Density-matrix bounds for CNO as the C–N bond stretches, (9e, 8o)

The model geometry is linear, with these bond lengths in Å: C–N 1.21; N–O 1.20. From there C–N is set to r = 1, 1.21, 1.5, 1.8, 2.1, 2.4 and 3 Å, the pieces moving rigidly. At each point H is the Coulomb Hamiltonian of 9 electrons in the 8 natural orbitals of a ²B₁ CASSCF/def2-SVP solution, with 6 inner orbitals (5 a₁, 1 b₂) kept full. This finite model is defined by its integrals in double precision, and its lower bounds say nothing about the continuum.

Orbitals at 1.21 Å (C2v labels; main atomic weights):
1 (a₁): σ(C–N); C 2s 57%, N 2p 24%
2 (a₁): σ(C–N); C 2p 56%, C 2s 22%
3 (b₁): π(C–N, N–O); N 2p 62%, O 2p 22%
4 (b₂): π(C–N); N 2p 58%, C 2p 38%
5 (b₁): mixed π; O 2p 71%, C 2p 22%
6 (b₁): π*(C–N); C 2p 61%, N 2p 31%
7 (b₂): π*(C–N); C 2p 60%, N 2p 34%
8 (a₁): σ*(C–N); C 2p 40%, N 2s 34%

E(r) is H's lowest doublet eigenvalue, in millihartree (mEh) from −166.868 hartree. The correlation energy will mean its depth below Φ, the high-spin determinant of these orbitals with most weight in that state. How do the lower bounds hold up along this path, and what do they prove about its shape?

Energy bounds are rounded outwards (lower ones down, upper ones up). The gaps and percentages that follow come from the printed numbers.

⟨H⟩ is linear in the one- and two-electron density matrices (the moments), so its minimum under conditions that every state obeys is a lower bound, here certified in interval arithmetic. The minimizing moments are called the optimum. With annihilators a, occupations n = a†a and their total N, ⟨B†B⟩ ≥ 0 for any linear combination B of monomials aa (D), a†a† (Q) or a†a (G). For aaa (T1) or a†aa (T2), the three-electron terms cancel in ⟨B†B + BB†⟩ ≥ 0. With S_z = S = 1/2, the sum rules are ⟨X(N↑ − 5)⟩ = ⟨X(N↓ − 4)⟩ = ⟨XS₊⟩ = 0 for X = 1 or a†a.

Full CI gives the trial state Ψ (²B₁), which is numerically exact, so the gaps below are the lower bounds' own slack.
r | natural occupations | weight of Φ | correlation energy | E ≤
1 Å | 1.99 1.99 1.97 1.97 1.00 0.04 0.04 0.01 | 0.95 | 92.3 | −14.012
1.21 Å | 1.99 1.98 1.95 1.94 1.00 0.06 0.06 0.02 | 0.92 | 125 | −125.434
1.5 Å | 1.98 1.95 1.92 1.88 0.99 0.13 0.11 0.04 | 0.85 | 177 | −54.96
1.8 Å | 1.98 1.95 1.89 1.71 0.98 0.29 0.14 0.06 | 0.75 | 198 | 17.87
2.1 Å | 1.99 1.96 1.88 1.37 1.00 0.63 0.12 0.05 | 0.55 | 216 | 38.755
2.4 Å | 1.99 1.95 1.89 1.18 1.00 0.82 0.12 0.05 | 0.44 | 248 | 38.567
3 Å | 1.99 1.95 1.89 1.05 1.00 0.95 0.12 0.05 | 0.37 | 292 | 36.853
At 2.1 Å, 2.4 Å and 3 Å, Φ is a poor reference. It may lie well above the Hartree–Fock determinant, which would make the relative gaps there look smaller.

Lower bounds, with each gap as a share of the correlation energy:
r | DQ | DQG | DQG+T1 | DQG+T1+T2
1 Å | −527 (556%) | −24.15 (11%) | −18.21 (4.5%) | −14.337 (0.35%)
1.21 Å | −927 (641%) | −142.14 (13%) | −132.77 (5.9%) | −126.204 (0.62%)
1.5 Å | −1334 (723%) | −83.4 (16%) | −69.11 (8.0%) | −57.17 (1.2%)
1.8 Å | −1653 (844%) | −17.1 (18%) | −1.83 (9.9%) | 14.73 (1.6%)
2.1 Å | −1895 (895%) | 14.1 (11%) | 26.36 (5.7%) | 37.196 (0.72%)
2.4 Å | −2043 (839%) | 23.31 (6.2%) | 33.61 (2.0%) | 38.191 (0.15%)
3 Å | −2307 (803%) | 24.58 (4.2%) | 34.33 (0.86%) | 36.801 (0.018%)
mean seconds | 0.3 | 0.4 | 0.8 | 6.6

Next is the DQG optimum, uncertified. An eigenvalue is the least value of a condition's mean square over B with coefficients of norm 1 (– if above −10⁻⁵). At 1.8 Å and 3 Å another doublet is so close that the optimum may resemble a mixture of states.
r | DQG gap | largest difference from Ψ's occupations | T1 eigenvalue | T2 eigenvalue | gap closed by T1
1 Å | 10.138 | 0.0081 | −0.0089 | −0.011 | 59%
1.21 Å | 16.706 | 0.017 | −0.016 | −0.019 | 56%
1.5 Å | 28.44 | 0.057 | −0.024 | −0.031 | 50%
1.8 Å | 34.97 | 0.072 | −0.035 | −0.048 | 44%
2.1 Å | 24.655 | 0.052 | −0.037 | −0.050 | 50%
2.4 Å | 15.257 | 0.055 | −0.037 | −0.052 | 68%
3 Å | 12.273 | 0.074 | −0.035 | −0.055 | 79%

At 1.21 Å, Ψ has the leading weights |22221000⟩ 0.919, |22121100⟩ 0.016, |22201020⟩ 0.015 (digits are occupations of that point's natural orbitals, in order). The DQG optimum violates T1, for example on orbitals 2 [σ(C–N)], 4 [π(C–N)] and 7 [π*(C–N)]. Take B₁ = a₇↑a₂↓a₂↑ and B₂ = a₇↑a₄↓a₄↑ (braces are anticommutators).
rounded mean of | Ψ | DQG
{B₁†, B₁} = n₂↑n₂↓n₇↑ + (1−n₂↑)(1−n₂↓)(1−n₇↑) = 1 − n₂↑ − n₂↓ − n₇↑ + n₂↑n₂↓ + n₂↑n₇↑ + n₂↓n₇↑ | 0.029 | 0.028
{B₂†, B₂} = n₄↑n₄↓n₇↑ + (1−n₄↑)(1−n₄↓)(1−n₇↑) | 0.003 | −0.001
{B₁†, B₂} = [n₇↑ + (1−n₇↑)]a†₂↑a†₂↓a₄↓a₄↑ = a†₂↑a†₂↓a₄↓a₄↑ | 0.006 | 0.011
The last column's −0.001 for B₂ is already impossible, and the cross term makes it worse. For B = B₁ − 2B₂, ⟨B†B + BB†⟩ = 0.028 − 4×0.001 − 4×0.011 = −0.020, against 0.017 in Ψ. Alone, this 2×2 block gives E ≥ −142.07, closing 0.4% of the gap.

That optimum also violates T2, for example on orbitals 4 [π(C–N)] and 6, 7 [π*(C–N)]. For B = a†₆↑a₇↓a₄↓, {B†, B} = n₄↓(1−n₆↑)n₇↓ + (1−n₄↓)n₆↑(1−n₇↓) = n₆↑ − n₄↓n₆↑ + n₄↓n₇↓ − n₆↑n₇↓ has the mean 0.003 in Ψ, but −0.004 in that optimum. Alone, this inequality gives E ≥ −142.10, closing 0.2% of the gap.

At 1.8 Å, where the DQG gap is largest in mEh, Ψ has the leading weights |22221000⟩ 0.748, |22201200⟩ 0.092, |22211100⟩ 0.033. The DQG optimum violates T1, for example on orbitals 3 [π(N–O)], 5 [π on C] and 7 [π*(C–N, N–O)]. For B = a₇↓a₅↓a₃↓, {B†, B} = n₃↓n₅↓n₇↓ + (1−n₃↓)(1−n₅↓)(1−n₇↓) = 1 − n₃↓ − n₅↓ − n₇↓ + n₃↓n₅↓ + n₃↓n₇↓ + n₅↓n₇↓ has the mean 0.002 in Ψ, but −0.013 in that optimum. Alone, this inequality gives E ≥ −16.9, closing 0.6% of the gap.

That optimum also violates T2, for example on orbitals 4 [π(C–N)], 5 [π on C], 6 [π*(C–N)] and 7 [π*(C–N, N–O)]. Take B₁ = a†₅↑a₆↓a₆↑ and B₂ = a†₇↑a₆↓a₄↑.
rounded mean of | Ψ | DQG
{B₁†, B₁} = (1−n₅↑)n₆↑n₆↓ + n₅↑(1−n₆↑)(1−n₆↓) = n₅↑ − n₅↑n₆↑ − n₅↑n₆↓ + n₆↑n₆↓ | 0.809 | 0.776
{B₂†, B₂} = n₄↑n₆↓(1−n₇↑) + (1−n₄↑)(1−n₆↓)n₇↑ | 0.020 | 0.000
{B₁†, B₂} = −[n₆↓ + (1−n₆↓)]a†₆↑a†₇↑a₅↑a₄↑ = −a†₆↑a†₇↑a₅↑a₄↑ | −0.058 | −0.093
In the last column B₂ has a mean square of about zero, which by Cauchy–Schwarz leaves no room for such a cross term. For B = B₁ + 6B₂, ⟨B†B + BB†⟩ = 0.776 + 36×0.000 − 12×0.093 = −0.340, against 0.833 in Ψ. Alone, this 2×2 block gains next to nothing.

At 3 Å, Ψ has the leading weights |22221000⟩ 0.370, |22201200⟩ 0.321, |22211100⟩ 0.227. The DQG optimum violates T2, for example on orbitals 2 [C 2sσ], 4 [π(C–N)] and 6 [π*(C–N)]. Take B₁ = a†₂↑a₆↓a₂↓ and B₂ = a†₂↑a₄↓a₂↓.
rounded mean of | Ψ | DQG
{B₁†, B₁} = (1−n₂↑)n₂↓n₆↓ + n₂↑(1−n₂↓)(1−n₆↓) = n₂↑ − n₂↑n₂↓ − n₂↑n₆↓ + n₂↓n₆↓ | 0.000 | −0.003
{B₂†, B₂} = (1−n₂↑)n₂↓n₄↓ + n₂↑(1−n₂↓)(1−n₄↓) | 0.000 | −0.008
{B₁†, B₂} = [(1−n₂↑)n₂↓ − n₂↑(1−n₂↓)]a†₆↓a₄↓ = −(n₂↑ − n₂↓)a†₆↓a₄↓ | 0.000 | −0.027
The last column's −0.008 for B₂ is already impossible, and the cross term makes it worse. For B = B₁ + B₂, ⟨B†B + BB†⟩ = −0.003 − 0.008 − 2×0.027 = −0.065, against 0.000 in Ψ. Alone, this 2×2 block, the better of two tried, gives E ≥ 27.11, closing 21% of the gap.

One point's lower bound and another's upper bound enclose E(3 Å) − E(1.21 Å), which the trial energies put at 162.287.
conditions | at least | at most | width over that
DQG | 24.58 − (−125.434) = 150.014 | 36.853 − (−142.14) = 178.993 | 18%
DQG+T1 | 34.33 − (−125.434) = 159.764 | 36.853 − (−132.77) = 169.623 | 6.1%
DQG+T1+T2 | 36.801 − (−125.434) = 162.235 | 36.853 − (−126.204) = 163.057 | 0.51%
DQG proves that 1.21 Å is the lowest of these points in this orbital space, whereas DQ cannot rule out 1 Å, 1.5 Å, 1.8 Å, 2.1 Å, 2.4 Å or 3 Å.